Three-index conditions on a few orbitals: singlet p-xylylene (C₈H₈), (8e, 8o)

The model geometry, chosen for the singlet, is planar D2h, with these bond lengths in Å: C1–C2, C5–C6 1.35; C2–C3, C2–C8, C4–C5, C5–C7 1.45; C3–C4, C7–C8 1.34; C1–H1, C1–H2, C6–H5, C6–H6 1.08; C3–H3, C4–H4, C7–H7, C8–H8 1.08. Angles: C4–C3–C2 122°, H3–C3–C2 117°, H1–C1–C2 122°. H is the Coulomb Hamiltonian of 8 electrons in the 8 natural orbitals of a ¹Ag CASSCF/6-31G solution, with 24 inner orbitals (8 ag, 4 b₃g, 7 b₁u, 5 b₂u) kept full. This finite model is defined by its integrals in double precision, and its lower bounds say nothing about the continuum.

Orbitals (D2h labels; main atomic weights):
1 (b₃u): π(C–C); C3/C4/C7/C8 2p 59%, C2/C5 2p 32%
2 (b₂g): π(C1–C2, C5–C6); C2/C5 2p 52%, C1/C6 2p 38%
3 (b₁g): π(C3–C4, C7–C8); C3/C4/C7/C8 2p 100%
4 (b₃u): mixed π; C1/C6 2p 55%, C3/C4/C7/C8 2p 31%
5 (b₂g): mixed π; C1/C6 2p 53%, C3/C4/C7/C8 2p 33%
6 (au): π*(C3–C4, C7–C8); C3/C4/C7/C8 2p 100%
7 (b₃u): π*(C1–C2, C5–C6); C2/C5 2p 54%, C1/C6 2p 35%
8 (b₂g): π*(C–C); C3/C4/C7/C8 2p 57%, C2/C5 2p 34%

The determinant Φ with occupations |22220000⟩ lies at −307.4353 hartree. E is H's lowest singlet eigenvalue, in millihartree (mEh) from there, and −E will be called the correlation energy. On which orbitals must T1 and T2′ be imposed to mend the DQG lower bound?

Energy bounds are rounded outwards (lower ones down, upper ones up). The gaps and percentages that follow come from the printed numbers.

⟨H⟩ is linear in the one- and two-electron density matrices (the moments), so its minimum under conditions that every state obeys is a lower bound, here certified in interval arithmetic. The minimizing moments are called the optimum. With annihilators a, occupations n = a†a and their total N, ⟨B†B⟩ ≥ 0 for any linear combination B of monomials aa (D), a†a† (Q) or a†a (G). For aaa (T1) or a†aa (T2), the three-electron terms cancel in ⟨B†B + BB†⟩ ≥ 0. T2′ is ⟨B†B + CC†⟩ ≥ 0, where C is of type a†aa and B adds single annihilators to it. The moments are spin-invariant, and obey the sum rules ⟨X(N − 8)⟩ = ⟨XS_z⟩ = 0 for X = 1 or a†a.

Full CI (480 ¹Ag functions) gives a state Ψ with the leading weights |22220000⟩ 0.801, |22202000⟩ 0.048, |21211010⟩ 0.033, |22111100⟩ 0.018, |22020200⟩ 0.013, |12211001⟩ 0.0080 and occupations 1.948, 1.918, 1.906, 1.805, 0.203, 0.094, 0.080, 0.046. Ψ proves E ≤ −122.393 and is numerically exact, so a lower bound's gap to that is its own slack. DQG gives E ≥ −137.91 in 0.08 s, a gap of 15.517 mEh, or 13% of the correlation energy.

Restricted to k orbitals, T1 and T2′ are matrices with one row for each operator, or k(2k² − k + 1) spin-adapted rows. The DQG optimum, with (uncertified) occupations 1.944, 1.911, 1.898, 1.766, 0.240, 0.102, 0.087, 0.052, violates them by over 10⁻⁵ on 0 of the 28 pairs, 11 of the 56 triples and 53 of the 70 quadruples of orbitals. An eigenvalue is the least value of a condition's mean square over B with coefficients of norm 1. Each line below adds the conditions on one of the most violated sets to DQG, or on all sets of a size at once, as separate matrices.
orbitals | rows | lowest eigenvalue | E ≥ | DQG gap closed
{4,6,7} | 48 | −0.0068 | −137.87 | 0.3%
{5,7,8} | 48 | −0.0062 | −137.78 | 0.8%
{1,2,4} | 48 | −0.0060 | −137.78 | 0.8%
{2,3,6,7} | 116 | −0.016 | −137.62 | 1.9%
{1,4,6,7} | 116 | −0.014 | −137.68 | 1.5%
{5,6,7,8} | 116 | −0.013 | −137.53 | 2.4%
{1,2,3,4} | 116 | −0.013 | −137.60 | 2.0%
all pairs | 392 | – | −137.91 | 0%
all triples | 2688 | – | −137.55 | 2.3%
all quadruples | 8120 | – | −135.96 | 13%

Now grow the best of those quadruples, 5 [mixed π], 6 [π*(C3–C4, C7–C8)], 7 [π*(C1–C2, C5–C6)] and 8 [π*(C–C)], by adding each time the orbital that exposes the lowest eigenvalue. The DQG optimum violates T2′ on the set. Take B₁ = a†₅↓a₇↑a₅↑, B₂ = a†₇↓a₈↑a₅↑ and B₃ = a†₈↓a₇↑a₅↑ (braces are anticommutators).
rounded mean of | Ψ | DQG
{B₁†, B₁} = n₅↑(1−n₅↓)n₇↑ + (1−n₅↑)n₅↓(1−n₇↑) = n₅↓ − n₅↑n₅↓ + n₅↑n₇↑ − n₅↓n₇↑ | 0.0237 | 0.0172
{B₂†, B₂} = n₅↑(1−n₇↓)n₈↑ + (1−n₅↑)n₇↓(1−n₈↑) | 0.0166 | 0.0164
{B₃†, B₃} = n₅↑n₇↑(1−n₈↓) + (1−n₅↑)(1−n₇↑)n₈↓ | 0.0141 | 0.0113
{B₁†, B₂} = [n₅↑ + (1−n₅↑)]a†₇↑a†₇↓a₈↑a₅↓ = a†₇↑a†₇↓a₈↑a₅↓ | 0.0055 | 0.0019
{B₁†, B₃} = −[n₅↑n₇↑ − (1−n₅↑)(1−n₇↑)]a†₈↓a₅↓ = (1 − n₅↑ − n₇↑)a†₈↓a₅↓ | 0.0101 | 0.0148
{B₂†, B₃} = −[n₅↑ + (1−n₅↑)]a†₈↑a†₈↓a₇↓a₇↑ = −a†₈↑a†₈↓a₇↓a₇↑ | −0.0044 | −0.0105
For B = B₁ − B₂ − B₃, the last column gives ⟨B†B + BB†⟩ = 0.0172 + 0.0164 + 0.0113 − 2×0.0019 − 2×0.0148 − 2×0.0105 = −0.0095, against 0.0144 in Ψ. With 116 rows on {5,6,7,8} (0.1 s), E ≥ −137.53: 2.4% of the DQG gap is closed.

Adding orbital 1, 2, 3 or 4 would expose an eigenvalue of −0.0017, −0.0051, −0.0031 or −0.011, so 4 [mixed π] is next. The previous optimum violates T1 on the enlarged set. Take B₁ = a₈↓a₈↑a₄↑, B₂ = a₇↓a₇↑a₄↑, B₃ = a₈↑a₅↓a₄↑ and B₄ = a₅↓a₅↑a₄↑.
rounded mean of | Ψ | optimum
{B₁†, B₁} = n₄↑n₈↑n₈↓ + (1−n₄↑)(1−n₈↑)(1−n₈↓) = 1 − n₄↑ − n₈↑ − n₈↓ + n₄↑n₈↑ + n₄↑n₈↓ + n₈↑n₈↓ | 0.08826 | 0.10356
{B₂†, B₂} = n₄↑n₇↑n₇↓ + (1−n₄↑)(1−n₇↑)(1−n₇↓) | 0.07949 | 0.09597
{B₃†, B₃} = n₄↑n₅↓n₈↑ + (1−n₄↑)(1−n₅↓)(1−n₈↑) | 0.02435 | 0.01665
{B₄†, B₄} = n₄↑n₅↑n₅↓ + (1−n₄↑)(1−n₅↑)(1−n₅↓) | 0.01831 | 0.00642
{B₁†, B₂} = [n₄↑ + (1−n₄↑)]a†₈↑a†₈↓a₇↓a₇↑ = a†₈↑a†₈↓a₇↓a₇↑ | 0.00436 | 0.00819
{B₁†, B₃} = −[n₄↑n₈↑ − (1−n₄↑)(1−n₈↑)]a†₈↓a₅↓ = (1 − n₄↑ − n₈↑)a†₈↓a₅↓ | −0.00434 | −0.00264
{B₁†, B₄} = [n₄↑ + (1−n₄↑)]a†₈↑a†₈↓a₅↓a₅↑ = a†₈↑a†₈↓a₅↓a₅↑ | 0.00836 | 0.00990
{B₂†, B₃} = [n₄↑ + (1−n₄↑)]a†₇↑a†₇↓a₈↑a₅↓ = a†₇↑a†₇↓a₈↑a₅↓ | 0.00548 | 0.00111
{B₂†, B₄} = [n₄↑ + (1−n₄↑)]a†₇↑a†₇↓a₅↓a₅↑ = a†₇↑a†₇↓a₅↓a₅↑ | 0.01842 | 0.02330
{B₃†, B₄} = −[n₄↑n₅↓ − (1−n₄↑)(1−n₅↓)]a†₈↑a₅↑ = (1 − n₄↑ − n₅↓)a†₈↑a₅↑ | 0.00114 | 0.00366
For B = B₁ + 2B₂ + 2B₃ − 8B₄, the last column gives ⟨B†B + BB†⟩ = 0.10356 + 4×0.09597 + 4×0.01665 + 64×0.00642 + 4×0.00819 − 4×0.00264 − 16×0.00990 + 8×0.00111 − 32×0.02330 − 32×0.00366 = −0.02512, against 0.95970 in Ψ.
The previous optimum violates T2′ on the enlarged set. Take B₁ = a†₅↓a₇↑a₄↑, B₂ = a†₇↓a₈↑a₄↑, B₃ = a†₈↓a₇↑a₄↑ and B₄ = a†₇↓a₅↑a₄↑.
rounded mean of | Ψ | optimum
{B₁†, B₁} = n₄↑(1−n₅↓)n₇↑ + (1−n₄↑)n₅↓(1−n₇↑) = n₅↓ − n₄↑n₅↓ + n₄↑n₇↑ − n₅↓n₇↑ | 0.0726 | 0.0925
{B₂†, B₂} = n₄↑(1−n₇↓)n₈↑ + (1−n₄↑)n₇↓(1−n₈↑) | 0.0227 | 0.0175
{B₃†, B₃} = n₄↑n₇↑(1−n₈↓) + (1−n₄↑)(1−n₇↑)n₈↓ | 0.0203 | 0.0155
{B₄†, B₄} = n₄↑n₅↑(1−n₇↓) + (1−n₄↑)(1−n₅↑)n₇↓ | 0.0263 | 0.0107
{B₁†, B₂} = [n₄↑ + (1−n₄↑)]a†₇↑a†₇↓a₈↑a₅↓ = a†₇↑a†₇↓a₈↑a₅↓ | 0.0055 | 0.0011
{B₁†, B₃} = −[n₄↑n₇↑ − (1−n₄↑)(1−n₇↑)]a†₈↓a₅↓ = (1 − n₄↑ − n₇↑)a†₈↓a₅↓ | 0.0031 | 0.0067
{B₁†, B₄} = −[n₄↑ + (1−n₄↑)]a†₇↑a†₇↓a₅↓a₅↑ = −a†₇↑a†₇↓a₅↓a₅↑ | −0.0184 | −0.0233
{B₂†, B₃} = −[n₄↑ + (1−n₄↑)]a†₈↑a†₈↓a₇↓a₇↑ = −a†₈↑a†₈↓a₇↓a₇↑ | −0.0044 | −0.0082
{B₂†, B₄} = [n₄↑(1−n₇↓) − (1−n₄↑)n₇↓]a†₈↑a₅↑ = (n₄↑ − n₇↓)a†₈↑a₅↑ | 0.0090 | 0.0082
{B₃†, B₄} = −[n₄↑ + (1−n₄↑)]a†₇↑a†₇↓a₈↓a₅↑ = −a†₇↑a†₇↓a₈↓a₅↑ | 0.0055 | 0.0011
For B = B₁ − 2B₂ − B₃ + 3B₄, the last column gives ⟨B†B + BB†⟩ = 0.0925 + 4×0.0175 + 0.0155 + 9×0.0107 − 4×0.0011 − 2×0.0067 − 6×0.0233 − 4×0.0082 − 12×0.0082 − 6×0.0011 = −0.0211, against 0.1232 in Ψ. With 230 rows on {4,5,6,7,8} (0.2 s), E ≥ −136.90: 6.5% of the DQG gap is closed.

Adding orbital 1, 2 or 3 would expose an eigenvalue of −0.010, −0.013 or −0.015, so 3 [π(C3–C4, C7–C8)] is next. The previous optimum violates T1 on the enlarged set. Take B₁ = a₈↑a₅↓a₄↑, B₂ = a₅↓a₅↑a₄↑, B₃ = a₈↑a₆↑a₃↓ and B₄ = a₆↑a₅↑a₃↓, with {B₁†, B₄} = {B₂†, B₃} = 0.
rounded mean of | Ψ | optimum
{B₁†, B₁} = n₄↑n₅↓n₈↑ + (1−n₄↑)(1−n₅↓)(1−n₈↑) = 1 − n₄↑ − n₅↓ − n₈↑ + n₄↑n₅↓ + n₄↑n₈↑ + n₅↓n₈↑ | 0.02435 | 0.01958
{B₂†, B₂} = n₄↑n₅↑n₅↓ + (1−n₄↑)(1−n₅↑)(1−n₅↓) | 0.01831 | 0.01296
{B₃†, B₃} = n₃↓n₆↑n₈↑ + (1−n₃↓)(1−n₆↑)(1−n₈↑) | 0.01219 | 0.00849
{B₄†, B₄} = n₃↓n₅↑n₆↑ + (1−n₃↓)(1−n₅↑)(1−n₆↑) | 0.00856 | 0.00724
{B₁†, B₂} = −[n₄↑n₅↓ − (1−n₄↑)(1−n₅↓)]a†₈↑a₅↑ = (1 − n₄↑ − n₅↓)a†₈↑a₅↑ | 0.00114 | 0.00176
{B₁†, B₃} = [n₈↑ + (1−n₈↑)]a†₄↑a†₅↓a₆↑a₃↓ = a†₄↑a†₅↓a₆↑a₃↓ | −0.00063 | −0.00508
{B₂†, B₄} = [n₅↑ + (1−n₅↑)]a†₄↑a†₅↓a₆↑a₃↓ = a†₄↑a†₅↓a₆↑a₃↓ | −0.00063 | −0.00508
{B₃†, B₄} = −[n₃↓n₆↑ − (1−n₃↓)(1−n₆↑)]a†₈↑a₅↑ = (1 − n₃↓ − n₆↑)a†₈↑a₅↑ | 0.00832 | 0.00680
For B = B₁ − B₂ + 3B₃ − 3B₄, the last column gives ⟨B†B + BB†⟩ = 0.01958 + 0.01296 + 9×0.00849 + 9×0.00724 − 2×0.00176 − 6×0.00508 − 6×0.00508 − 18×0.00680 = −0.01277, against 0.06981 in Ψ.
The previous optimum violates T2′ on the enlarged set. Take B₁ = a†₈↓a₈↑a₅↑, B₂ = a†₄↓a₆↑a₃↑ and B₃ = a†₆↓a₆↑a₅↑, with {B₁†, B₂} = 0.
rounded mean of | Ψ | optimum
{B₁†, B₁} = n₅↑n₈↑(1−n₈↓) + (1−n₅↑)(1−n₈↑)n₈↓ = n₈↓ + n₅↑n₈↑ − n₅↑n₈↓ − n₈↑n₈↓ | 0.01217 | 0.01355
{B₂†, B₂} = n₃↑(1−n₄↓)n₆↑ + (1−n₃↑)n₄↓(1−n₆↑) | 0.01564 | 0.01084
{B₃†, B₃} = n₅↑n₆↑(1−n₆↓) + (1−n₅↑)(1−n₆↑)n₆↓ | 0.00967 | 0.00859
{B₁†, B₃} = [n₅↑ + (1−n₅↑)]a†₆↓a†₈↑a₈↓a₆↑ = a†₆↓a†₈↑a₈↓a₆↑ | −0.00691 | −0.00950
{B₂†, B₃} = [n₆↑ + (1−n₆↑)]a†₃↑a†₆↓a₅↑a₄↓ = a†₃↑a†₆↓a₅↑a₄↓ | −0.00063 | −0.00508
For B = 3B₁ + 2B₂ + 4B₃, the last column gives ⟨B†B + BB†⟩ = 9×0.01355 + 4×0.01084 + 16×0.00859 − 24×0.00950 − 16×0.00508 = −0.00653, against 0.15089 in Ψ. With 402 rows on {3,4,5,6,7,8} (0.2 s), E ≥ −135.78: 14% of the DQG gap is closed.

Adding orbital 1 or 2 would expose an eigenvalue of −0.016 or −0.021, so 2 [π(C1–C2, C5–C6)] is next. The previous optimum violates T1 on the enlarged set. Take B₁ = a₆↑a₄↑a₃↑ and B₂ = a₇↑a₄↑a₂↑.
rounded mean of | Ψ | optimum
{B₁†, B₁} = n₃↑n₄↑n₆↑ + (1−n₃↑)(1−n₄↑)(1−n₆↑) = 1 − n₃↑ − n₄↑ − n₆↑ + n₃↑n₄↑ + n₃↑n₆↑ + n₄↑n₆↑ | 0.0095 | 0.0066
{B₂†, B₂} = n₂↑n₄↑n₇↑ + (1−n₂↑)(1−n₄↑)(1−n₇↑) | 0.0052 | 0.0019
{B₁†, B₂} = [n₄↑ + (1−n₄↑)]a†₃↑a†₆↑a₇↑a₂↑ = a†₃↑a†₆↑a₇↑a₂↑ | −0.0006 | −0.0053
In the last column the cross term's size exceeds the Cauchy–Schwarz limit √(0.0066×0.0019) = 0.0035. For B = B₁ + B₂, ⟨B†B + BB†⟩ = 0.0066 + 0.0019 − 2×0.0053 = −0.0021, against 0.0135 in Ψ.
The previous optimum violates T2′ on the enlarged set. Take B₁ = a†₄↓a₃↑a₂↑, B₂ = a†₇↓a₆↑a₄↑ and B₃ = a†₂↓a₄↑a₃↑, with {B₁†, B₂} = 0.
rounded mean of | Ψ | optimum
{B₁†, B₁} = n₂↑n₃↑(1−n₄↓) + (1−n₂↑)(1−n₃↑)n₄↓ = n₄↓ + n₂↑n₃↑ − n₂↑n₄↓ − n₃↑n₄↓ | 0.0637 | 0.0939
{B₂†, B₂} = n₄↑n₆↑(1−n₇↓) + (1−n₄↑)(1−n₆↑)n₇↓ | 0.0437 | 0.0370
{B₃†, B₃} = (1−n₂↓)n₃↑n₄↑ + n₂↓(1−n₃↑)(1−n₄↑) | 0.0218 | 0.0093
{B₁†, B₃} = [n₃↑ + (1−n₃↑)]a†₂↑a†₂↓a₄↓a₄↑ = a†₂↑a†₂↓a₄↓a₄↑ | 0.0196 | 0.0232
{B₂†, B₃} = −[n₄↑ + (1−n₄↑)]a†₂↓a†₆↑a₇↓a₃↑ = −a†₂↓a†₆↑a₇↓a₃↑ | −0.0105 | −0.0165
For B = B₁ − B₂ − 3B₃, the last column gives ⟨B†B + BB†⟩ = 0.0939 + 0.0370 + 9×0.0093 − 6×0.0232 − 6×0.0165 = −0.0236, against 0.1230 in Ψ. With 644 rows on {2,3,4,5,6,7,8} (0.5 s), E ≥ −131.46: 42% of the DQG gap is closed.

Orbital 1 [π(C–C)] comes last. With 968 rows on {1,2,3,4,5,6,7,8} (1.2 s), E ≥ −122.994: 96% of the DQG gap is closed, and 0.601 mEh (0.49% of the correlation energy) is left.

Leaving one orbital out loses part of the full gain, from DQG to T1 and T2′ on all orbitals:
orbital | occupation in Ψ | E ≥ | share of the full gain lost
1 [π(C–C)] | 1.948 | −131.46 | 57%
2 [π(C1–C2, C5–C6)] | 1.918 | −131.44 | 57%
3 [π(C3–C4, C7–C8)] | 1.906 | −129.55 | 44%
4 [mixed π] | 1.805 | −131.68 | 58%
5 [mixed π] | 0.203 | −131.80 | 59%
6 [π*(C3–C4, C7–C8)] | 0.094 | −129.42 | 43%
7 [π*(C1–C2, C5–C6)] | 0.080 | −131.33 | 56%
8 [π*(C–C)] | 0.046 | −131.17 | 55%